Zero-point energy of ⁷⁵As¹H from local energies

The ³Σ⁻ state of ⁷⁵As¹H, not rotating and with electron spin ignored, is modelled in cm⁻¹ on the whole line by

H = −43.4 d²/dx² + V, V = 26610y² + 600y³ + 1600y⁴, y = 1 − e⁻ˣ < 1.

Here x = 1.6(r − 1.535) for a bond length r in Å, and the reduced mass 0.99445 u gives the kinetic coefficient K = 43.4. V was fitted to CCSD(T)/def2-TZVPP energies from 1.22 to 2.18 Å (rms error 5 cm⁻¹ about its unrounded minimum) and made to keep a single well outside that range; the rounded numbers define H.

Enclose the lowest eigenvalue E₀, and test the spectroscopic formulas for ⁷⁵As¹H against it. All claims are about this model, not about experiment.

Bounds, including any figure marked "at least", are rounded outwards (lower ones down, upper ones up). Slacks and percentages come from the printed numbers.

Expanding, V = 26610(x² − 0.9775x³ + 0.6096x⁴ + …). Perturbation theory then gives levels Y₀₀ + ωₑ(v + ½) − ωₑxₑ(v + ½)², with ωₑ = 2√(43.4·26610) = 2149.3013, ωₑxₑ = 38.0592 and Dunham's constant Y₀₀ = 0.8514.

A Morse curve D(y − η)² has levels (2v + 1)√(KD)(1 − η) − K(v + ½)². With D = 26630 and η = −0.00027, V minus that curve is about −0.001941 − 14.38y − 20y² + 600y³ + 1600y⁴, which is at least −1 (lowest at y = 0.087). So

E₀ ≥ √(43.4·26630)·1.00027 − 43.4/4 − 1 ≥ 1063.4.

For A = d/dx + W(y), H = K A†A + U with U = V − KW² + K(1 − y)dW/dy, so E₀ ≥ min U. A linear W repeats the Morse comparison. A term wy² in W would cancel the 600y³ at w ≈ 0.279, and keeps U bounded below for |w| < √(1600/43.4) = 6.07. Take

W = −0.4888 + 24.786y + 0.276y²,
U ≈ 1065.34 − 0.1392y − 64.85y² + 6.207y³ + 1597y⁴.

U has minima 1064.69 at y = −0.143 and 1064.68 at y = 0.142, so E₀ ≥ 1064.6. That removes 47% of the Morse bound's slack. It is still 1.4 under the best upper bound below, 1065.956098. In an uncertified grid solution the discarded K⟨A†A⟩ accounts for 0.0045 cm⁻¹, and the rest is the mean of U above the bound.

From above, take φ = exp(−24.32x − 24.8e⁻ˣ). Integrating by parts, 49.6⟨yⁿ⁺¹⟩ = (0.96 − n)⟨yⁿ⟩ + n⟨yⁿ⁻¹⟩, so ⟨y⟩ = 0.01935, ⟨y²⟩ = 0.020145682, ⟨y³⟩ = 0.00035803 and ⟨y⁴⟩ = 0.00120376. The kinetic energy is 43.4·24.32/2, and

E₀ ≤ ⟨H⟩ ≈ 527.74400 + 536.07659 + 0.21482 + 1.92602, at most 1065.9615.

The local energy Hφ/φ ≈ 1066.32 − 43.05y − 82.74y² + 600y³ + 1600y⁴ has variance σ² = 24.362. Also V ≥ 26800(y + 0.0009)² − 10, which puts E₁ above 3130. Temple's inequality, E₀ ≥ ⟨H⟩ − σ²/(E₁ − ⟨H⟩), then lowers ⟨H⟩ by 24.362/(3130 − 1065.9615) ≈ 0.01180, to E₀ ≥ 1065.9496.

Now multiply φ by a polynomial F(y). Any positive ψ gives Barta's bound E₀ ≥ min Hψ/ψ, which is the factorization with W = −ψ′/ψ; a linear program chooses F for it. Temple's bound uses the F of lowest energy (Ritz's). Each slack is the distance below 1065.956098, relative to the anharmonic shift |E₀ − ωₑ/2| = 8.69.

degree ≤ | Barta | slack | Temple | slack | Ritz (upper) | time
0 | 1060.8 | 59% | 1065.9496 | 0.075% | 1065.9615 | 200 ms
2 | 1063.8 | 25% | 1065.9501 | 0.069% | 1065.9593 | 400 ms
4 | 1064.3 | 19% | 1065.95549 | 0.0070% | 1065.95624 | 400 ms
6 | 1065.862 | 1.1% | 1065.956089 | 0.00010% | 1065.956099 | 700 ms
8 | 1065.9514 | 0.054% | 1065.956096 | 2.3×10⁻⁵% | 1065.956098 | 900 ms

Barta's certificate for degree ≤ 6 is F = 1 + 0.010014y + 0.00541y² − 0.0802y³ − 0.248y⁴ − 0.172y⁵. Its local energy dips to 1065.8651 at y = −0.294, 1065.8637 at y = −0.027 and 1065.8625 at y = 0.200, while φ has an rms width of 0.14 in y. Sturm's theorem shows that neither F nor (H − 1065.862)(Fφ)/φ has a root with y ≤ 1.

Barta's bound passes Temple's for φ alone at degree 8. For ⁷⁵As¹H the best enclosure is 1065.956096 ≤ E₀ ≤ 1065.956098 cm⁻¹. Hence ωₑ/2 = 1074.65 is too high by at least 8.6, ωₑ/2 − ωₑxₑ/4 = 1065.136 is too low by at least 0.82 and ωₑ/2 − ωₑxₑ/4 + Y₀₀ = 1065.9873 is too high by at least 0.031.

Gaps and ratios use the printed bounds unless stated. Intermediate decimals and uncertified values are each rounded from full precision. The final lower bound is the table's at degree 8, and the worked certificates are lower rungs.